A quantum Hall bilayer at total filling 2/3 of graphene's N = 2 Landau level, with bare Coulomb repulsion

Spin-polarized electrons, half in each of two infinite planes, are confined to graphene's N = 2 Landau level, at total filling ν = 2/3, with no tunnelling. Lengths are in magnetic lengths ℓ, and energies in e²/ℓ. The pair potential is v(r) = 1/r, with transform v̂(k) = 2π/k. The level's form factor is F = 1 − (3/4)x + (1/16)x², with x = k². Between the layers it is v_o = v(√(r² + d²)), for separations d = 0.5, 1 and 3. We bound ε, the least interaction energy per particle less the uniform mean field, in this projected model.

Bounds are rounded outwards: lower ones and their terms down, and upper ones (the trial states' energies) up. Gaps and percentages come from the printed numbers.

A particle has on average aₘ ≥ 0 partners of relative angular momentum m in its own layer, and bₘ ≥ 0 in the other. The guiding centres Rⱼ have three nonnegative structure factors s = ⟨|Σⱼσⱼ exp(ik·Rⱼ)|²⟩/N, averaged over angles. In s₊, σ = 1 and the mean density's peak is removed; in s₋, σ = ±1 by layer; and in sₓ, σ flips the layer. With [f] = ∫s f exp(−x/2) dx, x = k² and Laguerre's Lₘ(x),

aₘ = 2/3 − 2(−1)ᵐ + ([Lₘ]₊ + [Lₘ]₋)/2, bₘ = 2/3 + ([Lₘ]₊ − [Lₘ]₋)/2, [Lₘ]ₓ = (−1)ᵐ(2 − bₘ).

The last relation holds because swapping a pair's labels is, by the statistics, swapping its positions. Likewise aₘ = 0 for even m. With U_± = F²(v̂ ± v̂_o)/(8π), ε = ε₀ + ([U₊]₊ + [U₋]₋)/2, where ε₀ = −½∫(U₊ + U₋) exp(−x/2) dx = −0.35495, rounded down. Since s ≥ 0, any W ≤ U has [W] ≤ [U], and any Y ≥ 0 has [Y] ≥ 0. A certificate is a W whose moment the constraints bound from below. Interval arithmetic proves each inequality for all x > 0.

d = 0.5.
W₊ = 0.02473L₀ − 0.000005L₁ + 0.015955L₂ + 0.0133L₃ + 0.006845L₄ + 0.00048L₅ = 0.061305 − 0.101585x + 0.101725x²/2 − 0.04548x³/6 + 0.009245x⁴/24 − 0.00048x⁵/120 ≤ U₊
W₋ = 0.02314L₀ + 0.000005L₁ + 0.015725L₂ + 0.0133L₃ + 0.006645L₄ + 0.00049L₅ = 0.059305 − 0.100385x + 0.100395x²/2 − 0.04478x³/6 + 0.009095x⁴/24 − 0.00049x⁵/120 ≤ U₋
Y = 0.00002L₀ − 0.00001L₁ + 0.00002L₂ + 0.00001L₄ − 0.00001L₅ = 0.00003 − 0.00002x − 0.00002x²/2 + 0.00006x³/6 − 0.00004x⁴/24 + 0.00001x⁵/120 ≥ 0

x | 0.5 | 1 | 1.6 | 2 | 2.1 | 4 | 7.2 | 10
U₊ | 0.2470 | 0.0392 | 0.0005 | 0.0165 | 0.0230 | 0.1710 | 0.1581 | 0.0060
W₊ | 0.0223 | 0.0034 | 0.0004 | 0.0070 | 0.0094 | 0.0782 | 0.0952 | 0.0038
U₋ | 0.0432 | 0.0096 | 0.0001 | 0.0056 | 0.0080 | 0.0790 | 0.0926 | 0.0039
W₋ | 0.0208 | 0.0020 | −0.0009 | 0.0056 | 0.0080 | 0.0761 | 0.0925 | −0.0069
Y | 0.00002 | 8×10⁻⁶ | 3×10⁻⁶ | 6×10⁻⁶ | 7×10⁻⁶ | 0.0001 | 0.0002 | 0.0005

So [W₊]₊ + [W₋]₋ − [Y]ₓ = 0.1308 − 0.12261ν + 0.00161b₀ + 0.00025b₂ + 0.0266a₃ + 0.00021b₄ + 0.00097a₅, and ε ≥ −0.3550 + 0.0245 = −0.3305.

d = 1.
W₊ = 0.0326L₀ − 0.00005L₁ + 0.02105L₂ + 0.018L₃ + 0.00905L₄ + 0.001L₅ = 0.08165 − 0.13725x + 0.13935x²/2 − 0.0642x³/6 + 0.01405x⁴/24 − 0.001x⁵/120 ≤ U₊
W₋ = 0.0311L₀ + 0.00005L₁ + 0.02065L₂ + 0.018L₃ + 0.00915L₄ + 0.0011L₅ = 0.08005 − 0.13745x + 0.14055x²/2 − 0.0656x³/6 + 0.01465x⁴/24 − 0.0011x⁵/120 ≤ U₋
Y = 0.0001L₀ − 0.0001L₁ + 0.0001L₂ + 0.0001L₄ − 0.0001L₅ = 0.0001 − 0.0003x²/2 + 0.0006x³/6 − 0.0004x⁴/24 + 0.0001x⁵/120 ≥ 0

x | 0.5 | 1 | 1.6 | 1.9 | 2 | 4 | 7 | 9
U₊ | 0.2166 | 0.0334 | 0.0004 | 0.0090 | 0.0137 | 0.1419 | 0.1427 | 0.0413
W₊ | 0.0291 | 0.0040 | 0.0003 | 0.0064 | 0.0094 | 0.1040 | 0.1304 | 0.0386
U₋ | 0.0736 | 0.0154 | 0.0002 | 0.0054 | 0.0084 | 0.1081 | 0.1238 | 0.0374
W₋ | 0.0276 | 0.0025 | −0.0008 | 0.0053 | 0.0083 | 0.1018 | 0.1228 | 0.0285
Y | 0.0001 | 0.00003 | 0.00003 | 0.00005 | 0.0001 | 0.0007 | 0.0010 | 0.0007

So [W₊]₊ + [W₋]₋ − [Y]ₓ = 0.17 − 0.1633ν + 0.0016b₀ + 0.0005b₂ + 0.036a₃ + 0.0021a₅, and ε ≥ −0.35495 + 0.03056 = −0.32439.

d = 3.
W₊ = 0.0349L₀ + 0.0226L₂ + 0.02L₃ + 0.0102L₄ + 0.0014L₅ = 0.0891 − 0.153x + 0.1578x²/2 − 0.0748x³/6 + 0.0172x⁴/24 − 0.0014x⁵/120 ≤ U₊
W₋ = W₊ ≤ U₋
Y = 0.0001L₀ ≥ 0

x | 0.5 | 1 | 1.7 | 1.8 | 1.9 | 4 | 7 | 8.6
U₊ | 0.1625 | 0.0256 | 0.0017 | 0.0041 | 0.0073 | 0.1253 | 0.1333 | 0.0584
W₊ | 0.0308 | 0.0032 | 0.0016 | 0.0039 | 0.0068 | 0.1132 | 0.1328 | 0.0506
U₋ | 0.1277 | 0.0232 | 0.0017 | 0.0040 | 0.0071 | 0.1247 | 0.1332 | 0.0584
Y | 0.0001 | 0.0001 | 0.0001 | 0.0001 | 0.0001 | 0.0001 | 0.0001 | 0.0001

So [W₊]₊ + [W₋]₋ − [Y]ₓ = 0.185 − 0.1782ν + 0.0001b₀ + 0.04a₃ + 0.0028a₅, and ε ≥ −0.35495 + 0.03310 = −0.32185.

Upper bounds come from Hartree–Fock states. In a coherent one every electron is in the layers' even superposition, and in a staggered one each layer has its own shifted copy of the pattern.

State | d = 0.5 | d = 1 | d = 3
coherent uniform occupation | −0.207 | −0.1907 | −0.1607
coherent stripes | −0.278 (period 5.5) | −0.2579 (period 5.6) | −0.2173 (period 5.6)
coherent triangular Wigner crystal | −0.277 (of holes) | −0.2581 (of holes) | −0.2174 (of holes)
coherent triangular crystal of 2-particle bubbles | −0.285 (of holes) | −0.2643 (of holes) | −0.2227 (of holes)
coherent triangular crystal of 3-particle bubbles | −0.274 (of holes) | −0.2548 (of holes) | −0.2157 (of holes)
coherent triangular crystal of 4-particle bubbles | −0.258 (of holes) | −0.2404 (of holes) | −0.2051 (of holes)
staggered stripes | −0.271 (period 6.8) | −0.2702 (period 5.7) | −0.2697 (period 5.5)
staggered triangular Wigner crystal | −0.267 | −0.2663 | −0.2652
staggered square Wigner crystal | −0.269 | −0.2691 | −0.2684
staggered square crystal of 2-particle bubbles | −0.285 | −0.2832 | −0.2803

Optimized lower bounds follow, first from the pair constraints up to a given m, and last with one group of them left out.

Constraints | d = 0.5 | d = 1 | d = 3 | Time
s ≥ 0 alone | −0.355 | −0.3550 | −0.3550 | –
m ≤ 1 | −0.355 | −0.3550 | −0.3550 | 0.09 s
m ≤ 3 | −0.346 | −0.3443 | −0.3439 | 0.2 s
m ≤ 5 | −0.331 | −0.3237 | −0.3214 | 0.2 s
m ≤ 7 | −0.330 | −0.3229 | −0.3212 | 0.3 s
m ≤ 11 | −0.329 | −0.3226 | −0.3208 | 0.4 s
m ≤ 15 | −0.329 | −0.3224 | −0.3204 | 0.6 s
m ≤ 19 | −0.329 | −0.3223 | −0.3202 | 0.8 s
m ≤ 19 without the statistics' zeros | −0.330 | −0.3233 | −0.3212 | –
m ≤ 18 without aₘ ≥ 0 | −0.354 | −0.3531 | −0.3530 | –
m ≤ 19 without bₘ ≥ 0 | −0.330 | −0.3227 | −0.3202 | –
m ≤ 19 without sₓ ≥ 0 | −0.329 | −0.3223 | −0.3202 | –

With gaps relative to the best trial energy:
At d = 0.5, −0.329 ≤ ε ≤ −0.285 (15%).
At d = 1, −0.3223 ≤ ε ≤ −0.2832 (14%).
At d = 3, −0.3202 ≤ ε ≤ −0.2803 (14%).

The first amplitudes at the relaxations' optima are uncertified, and 0 means under 0.0005.

m | 0 | 1 | 2 | 3 | 4 | 5 | 6 | 7
pseudopotential Vₘ in a layer | 0.545 | 0.400 | 0.394 | 0.346 | 0.291 | 0.244 | 0.218 | 0.199
d = 0.5, Vₘ across | 0.459 | 0.373 | 0.344 | 0.307 | 0.269 | 0.238 | 0.215 | 0.197
d = 0.5, aₘ | 0 | 0.51 | 0 | 0 | 0 | 2.17 | 0 | 3.60
d = 0.5, bₘ | 0 | 2.13 | 0 | 0.72 | 1.06 | 0.61 | 0 | 0
d = 1, Vₘ across | 0.395 | 0.339 | 0.307 | 0.277 | 0.250 | 0.226 | 0.207 | 0.192
d = 1, aₘ | 0 | 0.77 | 0 | 0 | 0 | 0.37 | 0 | 5.53
d = 1, bₘ | 0.21 | 1.68 | 0 | 0.10 | 2.35 | 0.70 | 0 | 0
d = 3, Vₘ across | 0.245 | 0.228 | 0.213 | 0.200 | 0.188 | 0.178 | 0.169 | 0.161
d = 3, aₘ | 0 | 0.83 | 0 | 0 | 0 | 0.11 | 0 | 5.61
d = 3, bₘ | 0.04 | 1.70 | 0 | 0.61 | 2.60 | 0.11 | 0 | 0